Onsager's bound for 23 ions in a round harmonic trap

23 classical point ions move in three dimensions: 20 of kind A (charge q = 1) and 3 of kind B (charge q = 4). A pair at distance r has the energy qq′/r, and the trap gives each particle qρ²/2, where ρ is its distance from the centre. Enclose the lowest energy E₀.

Bounds are rounded outwards (lower ones down, upper ones up). Gaps come from the printed bounds.

Onsager's idea is to smear each charge over a ball of radius a. By Newton's theorem that can only lower the repulsions, and it adds the self-energy 3q²/(5a). The result is a charged fluid, whose energy is convex in its density, so it can't lie below the fluid's equilibrium.

The fluid. A layer that encloses the charge y balances at ρ³ = y, and adds (3/2)(y²)^(1/3) per unit charge, whose integral is 0.9(y⁵)^(1/3). Here y runs from 0 to 32, so ρ runs from 0 to 3.1748 and the energy is 290.2858.

Smearing also raises a particle's trap energy by (3/10)qa². The two costs are least at a³ = q, when the ball has the fluid's density, and then total 0.9q²/a. The table uses the unrounded a.
kind | a | cost each | cost in all
A | 1 | 0.9 | 18.0000
B | 1.5874 | 9.071432 | 27.2143
Subtracting 45.2143 gives E₀ ≥ 245.071.

The best of 300 numerical descents gives 245.071 ≤ E₀ ≤ 245.790. Its particles lie at these ρ:
kind | fluid | crystal | 2a | median distance to the nearest particle of any kind
A | 0.00–3.17 | 1 at 0.78, 19 at 2.42–2.59 | 2.00 | 1.70
B | 0.00–3.17 | 3 at 1.90 | 3.17 | 2.11

Overlapping balls account for 14.0% of the gap (uncertified, from unrounded values): 40 AA pairs within 2.00, the closest at 1.56 (3.6%); 24 AB pairs within 2.59, the closest at 2.11 (10.4%) and 3 BB pairs within 3.17, the closest at 3.04 (under 0.1%). The rest is the smeared crystal's energy above the fluid's. Relative to the correlation energy, 44.50, by which the crystal undercuts the 290.2858 of the fluid, the gap is 1.6%. Other shapes, each at its best size, do no better:
smearing | lower bound | gap
hollow spheres | 242.81 | 6.7%
Gaussian clouds | 243.53 | 5.1%
balls of one radius, 1.286 | 242.68 | 7.0%

By the virial theorem the trap holds a third of E₀, so in any ground state its energy is between 81.690 and 81.930.